A two-dimensional exciton near a dielectric interface in a magnetic field

At the distance d = 1 begins a medium with 1/3 times the permittivity, so v = 1/r + 0.5/√(r² + 4). In excitonic units the relative motion in the continuum plane has H = −½∇² + V, with V = −v + 0.005r² for equal masses and zero pseudomomentum in a field B = 0.2. Enclose E, the second level with angular momentum m = 0.

Bounds are rounded outwards (lower ones down, upper ones up), and coefficients so as to lower each tangent and raise the parabola. Gaps and percentages come from the printed numbers.

Near 0, v ≈ 1/r + 0.25, and far out v ≈ 1.5/r − 1/r³. Since V ≥ −1.5/r, the Coulomb level with one node, n = 3/2, gives E ≥ −1.5²/(2·1.5²) = −1/2. V is convex in 1/r, so it lies above its tangent at r = 1.8, −0.0541 − 1.209/r. Hence E ≥ −0.0541 − 1.209²/(2·1.5²) ≥ −0.379. V is concave in r², so it lies below the parabola −0.4976 + 0.01364r² that touches at r = 4.3. Its frequency is ω = √0.02728, so E ≤ −0.4976 + 3ω ≤ −0.0021.

Some values, each from the unrounded v:
r | r·v | V | tangent | parabola
0.08 | 1.02 | −12.7 | −15.2 | −0.498
0.3 | 1.07 | −3.58 | −4.08 | −0.496
0.7 | 1.17 | −1.66 | −1.78 | −0.491
1 | 1.22 | −1.22 | −1.26 | −0.484
2 | 1.35 | −0.657 | −0.659 | −0.443
3 | 1.42 | −0.427 | −0.457 | −0.375
4 | 1.45 | −0.282 | −0.356 | −0.279
7 | 1.48 | 0.0335 | −0.227 | 0.171
10 | 1.49 | 0.351 | −0.175 | 0.866

Temple's E ≥ ⟨H⟩ − variance/(ρ − ⟨H⟩) needs a floor ρ under all but two levels of m = 0. The tangent at r = 3.5, with n = 5/2, gives 0.1532 − 1.757²/(2·2.5²) ≥ −0.0938. That is used as ρ.

Lehmann's and Ritz's bounds from (1 + (α − 2)r)exp(−αr), with a geometric sequence of α chosen afresh in each row. The moments (uncertified) are Ritz's, and the variance is that of the mixture with the highest Temple bound. Gaps are relative to the last ⟨v⟩.
functions | first α | ratio | ⟨r⟩ | ⟨v⟩ | variance | lower | upper | gap/⟨v⟩ | seconds, given the α
2 | 0.88 | 1.3 | 2.94 | 0.698 | 0.0011 | −0.3148 | −0.3094 | 0.0073 | 0.03
3 | 1 | 1.5 | 2.78 | 0.735 | 1.9e-4 | −0.31279 | −0.31197 | 0.0011 | 0.04
4 | 0.7 | 1.3 | 2.78 | 0.737 | 4.4e-5 | −0.31231 | −0.31212 | 2.6e-4 | 0.2
6 | 0.5 | 1.2 | 2.77 | 0.737 | 1.3e-6 | −0.3121811 | −0.3121753 | 7.9e-6 | 0.06
9 | 0.7 | 1.2 | 2.77 | 0.737 | 2.3e-7 | −0.3121771 | −0.3121760 | 1.5e-6 | 0.08
13 | 0.4 | 1.2 | 2.77 | 0.737 | 1.8e-9 | −0.3121761376 | −0.3121761296 | 1.1e-8 | 0.1

So −0.3121761376 ≤ E ≤ −0.3121761296. Half of the variance comes from r < 5.8 with two functions, and from r < 16 with 13. Relative to ⟨v⟩, the earlier lower bounds fall short of the best upper one by 25% (Coulomb) and 9.1% (tangent).

Some low levels:
m, level | tangent | parabola | lower | upper
0, 1 | −2.253 | −0.719 | −2.23841 | −2.23840
1, 1 | −0.379 | −0.207 | −0.34268 | −0.34267
0, 2 | −0.379 | −0.0021 | −0.31218 | −0.31217
2, 1 | −0.0938 | −0.0021 | −0.05499 | −0.05496
1, 2 | −0.0938 | 0.1484 | 0.01091 | 0.01092
0, 3 | −0.0938 | 0.2791 | 0.04305 | 0.04307
So 2p lies at least 0.0304 below 2s.